Spin-3/2 Ising model on the trellis lattice, with J₁, J₂, J₂′, h and D

The infinite trellis lattice has sites (0,0), (0,1), repeated with periods (2,0) and (1,2), with metric R² = x² + 3y². Each site has a doubled spin S = ±1 or ±3, and H = Σ J SᵢSⱼ + Σ D Sᵢ² − Σ h Sᵢ, counting each pair once, with couplings labelled by symmetry class.

class | R² | example | pairs per site
1 | 3 | (0,0) to (0,1) | 1/2
2 | 4 | (1,−1) to (0,0) | 1
2′ | 4 | (0,0) to (2,0) | 1

Bound the ground-state energy per site, E₀, for (J₁, J₂, J₂′, h, D) = (3, 2, 1, 24, 1), (6, 4, 2, 32, 3), (20, −6, 3, 52, 4) and (4, −2, 4, 29, 1).

With spatial averages M = ⟨S⟩, Q = ⟨S²⟩ and C = ⟨SᵢSⱼ⟩, the energy per site is E = (1/2)J₁C₁ + J₂C₂ + J₂′C₂′ − hM + DQ. An inequality that holds in every state of a small cluster can be averaged over all the cluster's symmetry images. That makes it a linear constraint on these moments in any configuration, periodic or not. Below, a, b, c, … are the values on a cluster's sites, in order, and brackets give the classes of their pairs. Each step adds a constraint that the last optimum violates, and minimizes E again. The steps were picked from a wider search, with the final certificate known.

For (3, 2, 1, 24, 1), E = −24M + Q + (3/2)C₁ + 2C₂ + C₂′. Term by term, E ≥ −223/2 at the moments (M, Q, C₁, C₂, C₂′) = (3, 1, −9, −9, −9).
On the site a (0,0), ⟨(a−2)²⟩ = 4 − 4M + Q ≥ 1, as the sum is odd, so L₁ = 3 − 4M + Q ≥ 0. It was −8 at the last optimum; now linear programming gives E ≥ −207/2 at (3, 9, −9, −9, −9).
On (1,−1), (0,0) [in class 2], −3a − 3b + ab ≥ −9 in all 4² states, so L₂ = 9 − 6M + C₂ ≥ 0. It was −18; now E ≥ −135/2 at (3, 9, −9, 9, −9).
On (0,0), (0,1) [in class 1], −3a − 3b + ab ≥ −9 in all 4² states, so L₃ = 9 − 6M + C₁ ≥ 0. It was −18; now E ≥ −85/2 at (1, 1, −3, −3, −9).
On (0,0), (2,0) [in class 2′], −3a − 3b + ab ≥ −9 in all 4² states, so L₄ = 9 − 6M + C₂′ ≥ 0. It was −6; now E ≥ −79/2 at (0, 1, −9, −9, −9).
On the equilateral triangle a (1,−1), b (0,0), c (2,0) [ab, ac in class 2; bc in 2′], (a+b+c−4)² ≥ 1 gives L₅ = 15 − 24M + 3Q + 4C₂ + 2C₂′ ≥ 0. It was −36; now E ≥ −59/2 at (2, 5, 3, 3, 3).
On the sites of L₅, (a+b+c−6)² ≥ 1 gives L₆ = 35 − 36M + 3Q + 4C₂ + 2C₂′ ≥ 0. It was −4; now E ≥ −175/6 at (5/3, 19/3, 1, 1, 1).
The certificate is E + 175/6 = (2/3)L₂ + (3/2)L₃ + (1/3)L₄ + (1/4)L₅ + (1/12)L₆, in which no term is negative. From above, a search of periodic cells suggests S = −1 where 2x − y ≡ 0, 1 mod 6; otherwise S = +3 (6-site cell). Per cell SᵢSⱼ sums to 3 over 3, 6 over 6 and 6 over 6 pairs, which matches the optimum, so E₀ = −175/6.
Relative to the ordering energy (a uniformly random configuration’s energy minus this one’s), 5 + 175/6 = 205/6, the gap went 241%, 218%, 112%, 39%, 30%, 0.98%, 0, and dropping one constraint reopens it to 3.9% (L₂), 60% (L₃), 3.9% (L₄), 15% (L₅) or 0.98% (L₆). For general couplings the multipliers are (3J₂ − 4D)/3 on L₂, J₁/2 on L₃, (3J₂′ − 2D)/3 on L₄, (3J₁ + 6J₂ + 6J₂′ − h)/12 on L₅ and (h + 4D − 3J₁ − 6J₂ − 6J₂′)/12 on L₆. Varying h alone, the proof holds for 23 ≤ h ≤ 27. Below 23 the structure is beaten by S = −3 where 2x − y ≡ 0, 1 mod 6; otherwise S = +3 (6-site cell), with moments (1, 9, −3, −3, −3).

For (6, 4, 2, 32, 3), E = −32M + 3Q + 3C₁ + 4C₂ + 2C₂′. With L₁ to L₆, E ≥ −42 at (0, 1, −9, −9, 9).
On the sites of L₃, (a+b−3)² ≥ 1 gives L₇ = 4 − 6M + Q + C₁ ≥ 0. It was −4, but (0, 5, −9, −9, 3) still reaches −42.
On the sites of L₂, (a+b−1)² ≥ 1 gives L₈ = −2M + Q + C₂ ≥ 0. It was −4, but (0, 5, −9, −5, −5) still reaches −42.
On the sites of L₃, (a+b−1)² ≥ 1 gives L₉ = −2M + Q + C₁ ≥ 0. It was −4, but (0, 9, −9, −9, −3) still reaches −42.
On the sites of L₅, (a+b+c−2)² ≥ 1 gives L₁₀ = 3 − 12M + 3Q + 4C₂ + 2C₂′ ≥ 0. It was −12; now E ≥ −32 at (1, 5, −3, −3, 3).
The certificate is E + 32 = 3L₃ + (1/6)L₅ + (5/6)L₁₀. Take S = −3 where 2x − y ≡ 0, 1 mod 6; otherwise S = +3 (6-site cell). Per cell SᵢSⱼ sums to −9 over 3, −18 over 6 and −18 over 6 pairs, and the moments are (1, 9, −3, −3, −3), so E₀ = −32.
Relative to the ordering energy, 15 + 32 = 47, the gap went 21%, 21%, 21%, 21%, 0, and dropping one constraint reopens it to 26% (L₃), 1.4% (L₅) or 21% (L₁₀). The simpler choice of S = +3 where y ≡ 0 mod 2; otherwise S = −1 (2-site cell) has moments (1, 5, −3, −3, 5), so the certificate's nonzero terms are L₅ = 4 and L₁₀ = 4, and it lies (1/6)·4 + (5/6)·4 = 4 above the lower bound.

For (20, −6, 3, 52, 4), E = −52M + 4Q + 10C₁ − 6C₂ + 3C₂′. With L₁ to L₁₀, E ≥ −135 at (0, 9, −9, 9, −9).
On the sites of L₅, −ab − ac + bc ≥ −9 in all 4³ states, so L₁₁ = 9 − 2C₂ + C₂′ ≥ 0. It was −18; now E ≥ −89 at (1, 5, −3, 9, 9).
On the sites of L₂, (b−a+1)² ≥ 1 gives L₁₂ = Q − C₂ ≥ 0. It was −4, but (1, 5, −3, 5, 1) still reaches −89.
On a (0,0), b (2,0), c (0,1), d (2,1), e (1,2), add these lines, whose means follow the arrows:
  4e − 8(a + b) − 12(c + d) → −36M
  3(c² + d²) + a² + b² + e² → 9Q
  4(ac + bd) → 8C₁
  −6(ce + de) → −12C₂
  6cd → 6C₂′
Over 4⁵ states the least sum is −57, so L₁₃ = 57 − 36M + 9Q + 8C₁ − 12C₂ + 6C₂′ ≥ 0. It was −12; now E ≥ −85 at (1/2, 7, −6, 7, 5).
The certificate is E + 85 = (19/3)L₃ + L₉ + L₁₁ + (1/3)L₁₃. Take S = −3 where 2x − 3y ≡ 0, 1 mod 16; S = −1 for 5, 12; otherwise S = +3 (8-site cell). Per cell SᵢSⱼ sums to −24 over 4, 36 over 8 and 0 over 8 pairs, and the moments are (1/2, 7, −6, 9/2, 0), so E₀ = −85.
Relative to the ordering energy, 20 + 85 = 105, the gap went 48%, 3.8%, 3.8%, 0, and dropping one constraint reopens it to 23% (L₃), 1.3% (L₉), 1.9% (L₁₁) or 3.8% (L₁₃). The simpler choice of S = −3 where 2x − y ≡ 0, 3 mod 8; otherwise S = +3 (4-site cell) has moments (0, 9, −9, 0, −9), so the certificate's nonzero term is L₁₃ = 12, and it lies (1/3)·12 = 4 above the lower bound.

For (4, −2, 4, 29, 1), E = −29M + Q + 2C₁ − 2C₂ + 4C₂′. With L₁ to L₁₃, E ≥ −610/13 at (23/13, 69/13, 21/13, 69/13, 21/13).
On a (−1,−1), b (1,−1), c (3,−1), d (−2,0), e (0,0), f (2,0), add:
  −6(a + c + d + f) − 12(b + e) → −48M
  3(b² + e²) → 6Q
  −2(ad + cf) − 5(ae + bf) − 6be → −20C₂
  5(ab + ef) + 4(bc + de) → 18C₂′
Over 4⁶ states the least sum is −108, so L₁₄ = 54 − 24M + 3Q − 10C₂ + 9C₂′ ≥ 0. It was −144/13; now E ≥ −228/5 at (1, 5, −3, 9/5, −3).
On a cluster of 7 sites, optimized weights (not listed), checked on all 4⁷ states, give L₁₅ = 282 − 182M + 43Q − 76C₂ + 73C₂′ ≥ 0. It was −204/5; now E ≥ −993/22 at (5/22, 89/11, −84/11, 9/22, −84/11).
The certificate is E + 993/22 = (161/88)L₃ + (189/88)L₄ + (15/88)L₉ + (5/44)L₁₄ + (1/88)L₁₅. Take S = −3 where 2x − y ≡ 0, 3 mod 8; otherwise S = +3 (4-site cell). Per cell SᵢSⱼ sums to −18 over 2, 0 over 4 and −36 over 4 pairs, and the moments are (0, 9, −9, 0, −9), so −993/22 ≤ E₀ ≤ −45. The gap, (1/88)·12 = 3/22, comes from L₁₅ = 12. The search did not close it.
Relative to the ordering energy, 5 + 45 = 50, the gap went 3.8%, 1.2%, 0.27%, and dropping one constraint widens it to 13% (L₃), 17% (L₄), 0.48% (L₉), 0.50% (L₁₄) or 1.2% (L₁₅). The simpler choice of S = +3 everywhere has moments (3, 9, 9, 9, 9), so the certificate's nonzero terms are L₉ = 12 and L₁₅ = 96, and it lies (15/88)·12 + (1/88)·96 = 69/22 above the lower bound.

The searches whose results were kept took 0.4 s.